Bounds on the lowest ²T₁u and ⁴T₁g levels of three electrons on six charges 2/3 (regular octahedron, R = 2.5 bohr)

Three electrons move in the continuum around fixed point charges: X(1) and X(2) are the poles of a regular octahedron with every edge R, and X(3), X(4), X(5) and X(6) go round its equator, where R = 2.5. In atomic units Ĥ = h₁ + h₂ + h₃ + 1/r₁₂ + 1/r₁₃ + 1/r₂₃, with h = −∇²/2 − (2/3)/r_X(1) − (2/3)/r_X(2) − (2/3)/r_X(3) − (2/3)/r_X(4) − (2/3)/r_X(5) − (2/3)/r_X(6). Energies omit the Coulomb energy among the centres, 12·(4/9)/2.5 + 3·(4/9)/3.536 ≈ 2.510. The point group is Oh, with X(1) at (0, 1.77, 0) and the others placed by symmetry. In each of the sectors ²T₁u (transforming like z) and ⁴T₁g (transforming like xy(x² − y²)), the levels are E₀ ≤ E₁ ≤ …, with each multiplet counted once. Enclose E₀.

Bounds are rounded outwards (lower ones and ρ down, upper ones up). Percentage gaps come from the printed numbers.

The simplest bound unites the centres. With the hydrogen-like g_A = −∇²/2 − 4/r_A, h = (1/6)g_X(1) + (1/6)g_X(2) + (1/6)g_X(3) + (1/6)g_X(4) + (1/6)g_X(5) + (1/6)g_X(6), so dropping the repulsion and filling each g's shells gives at least −18 for doublets (1s² 2s) and −12 for quartets (1s 2s 2p). The states of h below −0.37 are counted by the eigenvalues above 1 of its Birman–Schwinger kernel. Expanding that in 1710 Sturmians, with a bound on the rest, shows that eigenvalue number 30 is at most 0.94, so there are only 29: 3×a₁g + 4×t₁u + 2×eg + 2×t₂g + t₂u + a₂u. Gaussian orbitals |i⟩ approximate those, and a₁g + eg + t₂g more allow for correlation. Bounds on their residuals prove h ≥ Σ eᵢ|i⟩⟨i| − 0.37(1 − P), where P projects on all 35. These are the main ones used below, with their radius about the centre of charge and their e:

orbital | √⟨r²⟩ | e
1a₁g | 1.79 | −1.7392
1t₁u | 2.33 | −1.2793
1eg | 2.87 | −0.9139
2a₁g | 3.61 | −0.8572
1t₂g | 3.4 | −0.7695
2t₁u | 4.7 | −0.6453
3t₁u | 4.6 | −0.5095
1t₂u | 4.9 | −0.4911

Without repulsion a configuration has its bare energy, the sum of its e. Bazley's projection restores part of the repulsion: by Cauchy–Schwarz, 1/r₁₂ is at least the operator that is (Q r₁₂ Q)⁻¹ on a set Q of orbital pairs and 0 elsewhere. One use of it is to split Ĥ into pairs, as half the sum of hᵢ + hⱼ + 2/rᵢⱼ. Each term is then above −2.362 (³T₁u) as a triplet and −2.610 (¹A₁g) as a singlet. That gives (3/4)(−2.362 − 2.610) ≥ −3.729 for doublets, which have on average 3/2 pairs of each kind, and (3/2)(−2.362) ≥ −3.543 for quartets, whose three pairs are all triplets. With the three projected repulsions kept together, a state with an electron outside P is only known to lie above the other two electrons' bound plus that electron's −0.37. That is a ceiling on the bounds, at −3.010 − 0.37 = −3.380 for doublets and −2.678 − 0.37 = −3.048 for quartets. With all pairs in Q, the sectors with the lowest bounds are:

sector | lowest configuration | bare | configurations | E₀ ≥
²T₁u | (1a₁g)² 1t₁u | −1.7392 − 1.7392 − 1.2793 = −4.7577 | 974 | −3.574
²Eg | (1a₁g)² 1eg | −1.7392 − 1.7392 − 0.9139 = −4.3923 | 653 | ceiling
²A₁g | (1a₁g)² 2a₁g | −1.7392 − 1.7392 − 0.8572 = −4.3356 | 381 | ceiling
²T₁g | 1a₁g (1t₁u)² | −1.7392 − 1.2793 − 1.2793 = −4.2978 | 810 | ceiling
²T₂g | 1a₁g (1t₁u)² | −1.7392 − 1.2793 − 1.2793 = −4.2978 | 920 | ceiling
⁴T₁g | 1a₁g (1t₁u)² | −1.7392 − 1.2793 − 1.2793 = −4.2978 | 409 | −3.298
⁴T₁u | 1a₁g 1t₁u 1eg | −1.7392 − 1.2793 − 0.9139 = −3.9324 | 427 | ceiling
⁴T₂u | 1a₁g 1t₁u 1eg | −1.7392 − 1.2793 − 0.9139 = −3.9324 | 407 | ceiling
⁴A₁u | (1t₁u)³ | −1.2793 − 1.2793 − 1.2793 = −3.8379 | 124 | ceiling
⁴A₂u | 1a₁g 1t₁u 1t₂g | −1.7392 − 1.2793 − 0.7695 = −3.7880 | 144 | ceiling

The next bare energies in ²T₁u are (1a₁g)² 2t₁u at −4.1237, (1a₁g)² 3t₁u at −3.9879 and 1a₁g 1t₁u 1eg at −3.9324. The next bare energies in ⁴T₁g are 1a₁g 1t₁u 2t₁u at −3.6638, 1a₁g 1t₁u 3t₁u at −3.5280 and 1a₁g 1t₁u 1t₂u at −3.5096. With Q limited to pairs of the lowest orbitals (49 s in all), the ceiling and the first two levels' bounds are:

orbitals | ²T₁u ceiling | E₀ ≥ | E₁ ≥ | ⁴T₁g ceiling | E₀ ≥ | E₁ ≥
4 | −3.403 | −3.679 | −3.614 | −3.068 | −3.423 | −3.343
6 | −3.402 | −3.678 | −3.604 | −3.065 | −3.341 | −3.329
7 | −3.392 | −3.667 | −3.598 | −3.060 | −3.335 | −3.324
13 | −3.389 | −3.588 | −3.529 | −3.054 | −3.310 | −3.193
19 | −3.386 | −3.585 | −3.407 | −3.052 | −3.308 | −3.173
29 | −3.385 | −3.582 | ceiling | −3.051 | −3.304 | ceiling
30 | −3.381 | −3.578 | ceiling | −3.049 | −3.302 | ceiling
35 | −3.380 | −3.574 | ceiling | −3.048 | −3.298 | ceiling

For a normalized ψ of K symmetrized correlated Gaussians, λ = ⟨Ĥ⟩ is an upper bound and r = (Ĥ − λ)ψ is the residual. If λ < ρ ≤ E₁, then (Ĥ − E₀)(Ĥ − ρ) ≥ 0, which gives Temple's E₀ ≥ λ − ‖r‖²/(ρ − λ). Even with half its kinetic energy, h is certified to stay above −2. So with T the electrons' kinetic energy and any s > 0, Ĥ + c ≥ (T + s)/2 for c = 6 + s/2. Dividing the product by Ĥ + c discounts the residual's short wavelengths, and gives the weighted bound E₀ ≥ λ − μ(ρ + c)/(ρ − λ) for a certified μ ≥ 2⟨r|(T + s)⁻¹|r⟩. Both norms are rounded up far enough to cover the rounding of λ.

²T₁u has ρ = −3.38, s = 1 and c = 6.5:

K | λ | ‖r‖² | μ | Temple's bound | weighted bound | seconds
1 | −3.456 | 0.449 | 0.143 | −9.37 | −9.327 | 0.7
2 | −3.502 | 0.416 | 0.0883 | −6.92 | −5.761 | 1.4
4 | −3.532 | 0.293 | 0.0318 | −5.46 | −4.185 | 3.3
8 | −3.542 | 0.185 | 0.0138 | −4.69 | −3.808 | 9.5
16 | −3.5471 | 0.116 | 0.00545 | −4.242 | −3.6489 | 27
32 | −3.5490 | 0.0777 | 0.00156 | −4.009 | −3.5778 | 86

In the last row ρ − λ = 0.1690, so the weighted bound subtracts 0.00156·3.12/0.1690 ≤ 0.0288.

⁴T₁g has ρ = −3.048, s = 1 and c = 6.5:

K | λ | ‖r‖² | μ | Temple's bound | weighted bound | seconds
1 | −3.223 | 0.376 | 0.0938 | −5.38 | −5.074 | 0.6
2 | −3.263 | 0.279 | 0.0374 | −4.57 | −3.864 | 1.1
4 | −3.275 | 0.189 | 0.0173 | −4.108 | −3.539 | 2.7
8 | −3.2811 | 0.125 | 0.00647 | −3.818 | −3.3770 | 9.0
16 | −3.2835 | 0.0792 | 0.00211 | −3.620 | −3.3145 | 26
32 | −3.28430 | 0.0442 | 0.000636 | −3.472 | −3.29360 | 88

In the last row ρ − λ = 0.23630, so the weighted bound subtracts 0.000636·3.452/0.23630 ≤ 0.00930.

Here are the lower bounds together. In brackets is each one's gap to the best upper bound, relative to the ionization energy (the ion's ground energy, from a separate trial function, less this level's upper bound: −2.997 + 3.549 = 0.552 for ²T₁u) and the mean electron repulsion (0.935 for ⁴T₁g).

method | ²T₁u | ⁴T₁g
united centres | −18 (2618%) | −12 (932%)
bare | −4.7577 (219%) | −4.2978 (108%)
pairs | −3.729 (33%) | −3.543 (28%)
Bazley, 35 orbitals | −3.574 (4.5%) | −3.298 (1.5%)
Temple | −4.009 (83%) | −3.472 (20%)
weighted | −3.5778 (5.2%) | −3.29360 (0.99%)
E₀ ∈ | [−3.574, −3.5490] | [−3.29360, −3.28430]

⁴T₁g − ²T₁u is in [0.25540, 0.28970], and the first row whose bound on ⁴T₁g proves that order is "pairs". Adding at most 2.511 for the centres puts ²T₁u below −1.038, at least 0.371 below separated centres with one 1s electron on a charge 2/3, one 1s electron on another charge 2/3 and one 1s electron on another charge 2/3 (−2/9 − 2/9 − 2/9 = −2/3), which is not the only way to break up. Adding at most 2.511 for the centres puts ⁴T₁g below −0.773, at least 0.106 below separated centres with one 1s electron on a charge 2/3, one 1s electron on another charge 2/3 and one 1s electron on another charge 2/3. The lowest doublet is ²T₁u, as the same methods give at least −3.380 in every other sector. The lowest quartet is ⁴T₁g, as the same methods give at least −3.048 in every other sector. The last trial functions have these means, which are not bounds (Σ runs over the electrons or their pairs, and equivalent centres are averaged):

state | kinetic energy | r₁₂ | Σ1/rᵢⱼ | Σ1/r_X(1)
²T₁u | 1.078 | 3.35 | 1.069 | 1.424
⁴T₁g | 1.296 | 3.62 | 0.935 | 1.379